Consistent marginals for the spin-1 XX chain with biquadratic exchange

Each site n ∈ ℤ has a spin Sₙ of length 1 (ħ = 1), and

H = Σₙ [−(SˣₙSˣₙ₊₁ + SʸₙSʸₙ₊₁) − 0.25 (Sₙ·Sₙ₊₁)²].

Bound the ground-state energy per site, e, by requiring a cluster's density matrix to look translation invariant.

Gaps and percentages come from the printed, rounded numbers.

On S₁S₂S₃, sharing each term equally among its copies gives

K = −(1/2) (Sˣ₁Sˣ₂ + Sʸ₁Sʸ₂ + Sˣ₂Sˣ₃ + Sʸ₂Sʸ₃) − (1/8) [(S₁·S₂)² + (S₂·S₃)²],

whose translates add up to H. The sectors of K begin at −1.4803 for total Sᶻ = 0 (7 states), −1.378 for ±1 (6), −0.957 for ±2 (3) and −0.25 for ±3 (1). The lowest is a root of 64λ³ + 80λ² − 36λ − 21. So e ≥ −1.4803 (bounds are verified and rounded outwards). Averaged over translations, the true state has the same reduced density matrix (marginal) on S₁S₂ and S₂S₃, and minimizing ⟨K⟩ under that condition raises the bound to −1.4700. To see what matters, each row below requires one more operator to have the same mean on all its copies in the cluster. Each was picked for its gain and simplicity, from up to 13 tried at that step.

operator | copies' means in the previous optimal density matrix | e ≥ | part of the full gain so far
(Sᶻₙ)² | 0.43, 0.52, 0.43 | −1.4700 | 100%

The multipliers of these conditions add terms that cancel between translates. Rounded, they give the certificate

K′ = −0.5 (Sˣ₁Sˣ₂ + Sʸ₁Sʸ₂) − 0.5 (Sˣ₂Sˣ₃ + Sʸ₂Sʸ₃) − 0.125 (S₁·S₂)² − 0.125 (S₂·S₃)² − 0.1 (Sᶻ₁)² + 0.2 (Sᶻ₂)² − 0.1 (Sᶻ₃)².

On |1, 0, −1⟩, |1, −1, 0⟩, |0, 1, −1⟩, |0, 0, 0⟩, |0, −1, 1⟩, |−1, 1, 0⟩, |−1, 0, 1⟩ the matrix is [[−0.45, −0.5, −0.5, 0, 0, 0, 0], [−0.5, −0.275, 0, −0.375, 0, −0.125, 0], [−0.5, 0, −0.275, −0.375, −0.125, 0, 0], [0, −0.375, −0.375, −0.5, −0.375, −0.375, 0], [0, 0, −0.125, −0.375, −0.275, 0, −0.5], [0, −0.125, 0, −0.375, 0, −0.275, −0.5], [0, 0, 0, 0, −0.5, −0.5, −0.45]]. The sectors of K′ begin at −1.47004 for total Sᶻ = 0, −1.395 for ±1, −1.023 for ±2 and −0.25 for ±3. The lowest is a root of 1600λ³ + 2160λ² − 732λ − 661. So e ≥ −1.4701. The last row's −1.4700 uses the multipliers before rounding, in a separate certificate.

On S₁…S₄, equal shares give −1.4497, and equal marginals on S₁S₂S₃ and S₂S₃S₄ give −1.4279.

operator | copies' means in the previous optimal density matrix | e ≥ | part of the full gain so far
SˣₙSˣₙ₊₁ + SʸₙSʸₙ₊₁ | 1.27, 1.03, 1.27 | −1.4309 | 86%
(Sᶻₙ)² | 0.444, 0.510, 0.510, 0.444 | −1.4279 | 100%

Rounded, the multipliers of these conditions give

K″ = −0.25 (Sˣ₁Sˣ₂ + Sʸ₁Sʸ₂) − 0.5 (Sˣ₂Sˣ₃ + Sʸ₂Sʸ₃) − 0.25 (Sˣ₃Sˣ₄ + Sʸ₃Sʸ₄) − 0.1 (S₁·S₂)² − 0.05 (S₂·S₃)² − 0.1 (S₃·S₄)² − 0.05 (Sᶻ₁)² + 0.05 (Sᶻ₂)² + 0.05 (Sᶻ₃)² − 0.05 (Sᶻ₄)².

The lowest sectors of K″ begin at −1.4283 for total Sᶻ = 0, −1.389 for ±1 and −1.251 for ±2. So e ≥ −1.4283. The last row's −1.4279 uses the multipliers before rounding, in a separate certificate.

Matrix-product states of bond dimension χ give e ≤ −1.356 (χ = 2), −1.367 (χ = 4) and −1.369 (χ = 8 to 32). The best product state found has −1.250, so the correlation energy is about 0.119. The table's three lower bounds impose no condition, equal means for the terms of H, and equal marginals. The gap from the third to −1.369 is given relative to the correlation energy.

cluster | states | no condition | terms of H | marginals | gap | time
S₁S₂ | 9 | −1.69301 | −1.69301 | −1.69301 | 272% | 0.3 s
S₁S₂S₃ | 27 | −1.4803 | −1.4803 | −1.4700 | 85% | 0.05 s
S₁…S₄ | 81 | −1.4497 | −1.430 | −1.4279 | 49% | 0.07 s
S₁…S₅ | 243 | −1.427 | −1.406 | −1.406 | 31% | 0.3 s

Hence −1.406 ≤ e ≤ −1.369. The lower bound comes from the marginals on S₁…S₅, by a separate certificate that is not printed. On S₁…S₅, operators outside H add nothing to the digits of −1.406.

uncertified mean | optimum on 3 spins | on 5 | trial state
SˣₙSˣₙ₊₁ + SʸₙSʸₙ₊₁ | 1.214 | 1.150 | 1.115
(Sₙ·Sₙ₊₁)² | 1.025 | 1.022 | 1.018
(Sᶻₙ)² | 0.477 | 0.497 | 0.501

The optimum has entropy under 0.01 bits on S₁S₂S₃ but 1.48 on S₁S₂, a drop that no translation-invariant state can have. On S₁…S₅ the drop is 1.5 bits.

With coefficient g on O = (Sₙ·Sₙ₊₁)², equal marginals within S₁…S₅ and freshly optimized trial states with χ ≤ 16 give:

g | e ≥ | e ≤ | product state | gap | ⟨O⟩ at the optimum | in the trial state
−0.125 | −1.279 | −1.242 | −1.125 | 32% | 1.016 | 1.013
−0.25 | −1.406 | −1.369 | −1.250 | 31% | 1.022 | 1.018
−0.375 | −1.534 | −1.497 | −1.375 | 30% | 1.032 | 1.027
−0.5 | −1.664 | −1.626 | −1.500 | 30% | 1.051 | 1.044
−0.75 | −1.940 | −1.901 | −1.750 | 26% | 1.202 | 1.231